SU(3) electrons at fillings 1/2, 9/10 and 5/2 of the n = 1 Landau level, with Rytova–Keldysh screening

Electrons with three degenerate flavours on the infinite plane are confined to the n = 1 Landau level, with ν particles per flux quantum. Lengths are in magnetic lengths ℓ, and energies in e²/ℓ. The sheet is polarizable, with screening length 1.5. The pair potential is v(r) = ∫₀^∞ exp(−z) dz/√(r² + 2.25z²), with transform v̂(k) = 2π/(k(1 + 1.5k)). The level's form factor is F = 1 − (1/2)x, with x = k². We bound ε, the least interaction energy per particle less the uniform mean field, over all flavour states, in this projected model.

Bounds are rounded outwards: lower ones and their terms down, and upper ones (the trial states' energies) up. Gaps and percentages come from the printed numbers.

The guiding centres Rⱼ have a structure factor s = ⟨|Σⱼ exp(ik·Rⱼ)|²⟩/N ≥ 0, averaged over angles and without the mean density's peak. Write x = k² and [f] = ∫s f exp(−x/2) dx. A particle has on average aₘ = 2ν − 2(−1)ᵐ + [Lₘ] ≥ 0 partners of relative angular momentum m, with Laguerre's Lₘ(x). Swapping a pair's flavours gives −(−1)ᵐ, so the SU(3) generators' structure factor, also nonnegative, has moments [Lₘ]′ = 16/3 − (4/3)aₘ for even m and −16/3 + (2/3)aₘ for odd m. Pairs of holes can't be negative in number either, so aₘ ≥ 16 − 24/ν for odd m and 8 − 12/ν for even m. With U = (1 − (1/2)x)² v̂/(4π), ε = ε₀ + [U]/2, where ε₀ = −½∫U exp(−x/2) dx = −0.249758, rounded down. Since s ≥ 0, any W ≤ U has [W] ≤ [U], and any Y ≥ 0 has [Y] ≥ 0. A certificate is a W whose moment the constraints bound from below. Interval arithmetic proves each inequality for all x > 0.

ν = 1/2.
W = 0.02L₀ + 0.019L₂ + 0.004L₃ = 0.043 − 0.05x + 0.031x²/2 − 0.004x³/6 ≤ U

x | 0.5 | 1 | 2.1 | 4 | 7 | 9.9 | 15
U | 0.1930 | 0.0500 | 0.0003 | 0.0625 | 0.2377 | 0.4335 | 0.8010
W | 0.0218 | 0.0078 | 0.0002 | 0.0483 | 0.2238 | 0.4203 | 0.5305

So [W] = 0.07 − 0.086ν + 0.02a₀ + 0.019a₂ + 0.004a₃, and ε ≥ −0.24976 + 0.01350 = −0.23626.

ν = 9/10.
W = 0.00966L₀ + 0.00975L₂ + 0.00012L₅ = 0.01953 − 0.0201x + 0.01095x²/2 − 0.0012x³/6 + 0.0006x⁴/24 − 0.00012x⁵/120 ≤ U

x | 0.5 | 1 | 2 | 2.1 | 4 | 8.5 | 16.7
U | 0.1930 | 0.0500 | 0 | 0.0003 | 0.0625 | 0.3371 | 0.9271
W | 0.0108 | 0.0047 | −2×10⁻⁶ | 0.0001 | 0.0193 | 0.2076 | 0.9249

So [W] = 0.03858 − 0.03906ν + 0.00966a₀ + 0.00975a₂ + 0.00012a₅, and ε ≥ −0.24976 + 0.00171 = −0.24805.

ν = 5/2.
W = (587/30000)L₀ + 0.0187L₂ + 0.0035L₃ = 1253/30000 − 0.0479x + 0.0292x²/2 − 0.0035x³/6 ≤ U
Y = 0.0001L₀ ≥ 0

x | 0.5 | 1 | 2.1 | 4 | 7 | 9.9 | 15
U | 0.1930 | 0.0500 | 0.0003 | 0.0625 | 0.2377 | 0.4335 | 0.8010
W | 0.0214 | 0.0079 | 0.0002 | 0.0464 | 0.2218 | 0.4325 | 0.6395
Y | 0.0001 | 0.0001 | 0.0001 | 0.0001 | 0.0001 | 0.0001 | 0.0001

So [W] − [Y]′ ≥ 0.005446 + 0.0197(a₀ − 16/5) + 0.0187(a₂ − 16/5) + 0.0035(a₃ − 32/5), and ε ≥ −0.249758 + 0.002723 = −0.247035.

Upper bounds come from Hartree–Fock states with full flavours and one partly filled. Uniform occupation f of a flavour gives its particles fε₀.

State | ν = 1/2 | ν = 9/10 | ν = 5/2
uniform occupation | −0.1248 | −0.2247 | −0.22478
stripes | −0.2128 (period 5.1) | −0.2381 (period 7.2) | −0.24237 (period 5.1)
triangular Wigner crystal | −0.2125 | −0.2412 (of holes) | −0.24232
triangular crystal of 2-particle bubbles | −0.2164 | −0.2338 (of holes) | −0.24309
triangular crystal of 3-particle bubbles | −0.2138 | – | −0.24258

Optimized lower bounds follow, first from the pair constraints up to a given m, and last with one group of them left out.

Constraints | ν = 1/2 | ν = 9/10 | ν = 5/2 | Time
s ≥ 0 alone | −0.2498 | −0.2498 | −0.24976 | –
m ≤ 1 | −0.2498 | −0.2498 | −0.24976 | 0.04 s
m ≤ 3 | −0.2358 | −0.2489 | −0.24697 | 0.07 s
m ≤ 5 | −0.2358 | −0.2481 | −0.24697 | 0.08 s
m ≤ 7 | −0.2358 | −0.2481 | −0.24697 | 0.1 s
m ≤ 11 | −0.2358 | −0.2481 | −0.24697 | 0.2 s
m ≤ 15 | −0.2358 | −0.2481 | −0.24696 | 0.3 s
m ≤ 19 | −0.2358 | −0.2481 | −0.24695 | 0.3 s
m ≤ 19 without aₘ ≥ 0 | −0.2498 | −0.2498 | −0.24695 | –
m ≤ 19 without the flavour channel | −0.2358 | −0.2481 | −0.24695 | –
m ≤ 19 without hole pairs | – | – | −0.24976 | –

With gaps relative to the best trial energy:
At ν = 1/2, −0.2358 ≤ ε ≤ −0.2164 (9.0%); at maximal polarization, the pair constraints of the one partly filled flavour give ε ≥ −0.2355.
At ν = 9/10, −0.24805 ≤ ε ≤ −0.2412 (2.8%); at maximal polarization, the pair constraints of the one partly filled flavour give ε ≥ −0.2418.
At ν = 5/2, −0.24695 ≤ ε ≤ −0.24309 (1.6%); at maximal polarization, the pair constraints of the one partly filled flavour give ε ≥ −0.24691.

The first amplitudes at the relaxations' optima are uncertified, and 0 means under 0.0005.

m | 0 | 1 | 2 | 3 | 4 | 5 | 6 | 7
pseudopotential Vₘ | 0.411 | 0.333 | 0.312 | 0.263 | 0.232 | 0.210 | 0.193 | 0.180
ν = 1/2: aₘ with pair constraints | 0 | 1.39 | 0 | 0 | 0.21 | 5.49 | 0 | 1.08
in the best trial state | 0 | 1.45 | 0 | 1.64 | 0 | 2.28 | 0 | 2.47
ν = 9/10: aₘ with pair constraints | 0 | 3.54 | 0 | 2.24 | 3.18 | 0 | 1.21 | 5.82
in the best trial state | 0 | 3.56 | 0 | 3.56 | 0 | 3.56 | 0 | 3.56
ν = 5/2: aₘ with pair constraints | 3.20 | 6.68 | 3.20 | 6.40 | 3.24 | 7.50 | 3.20 | 6.62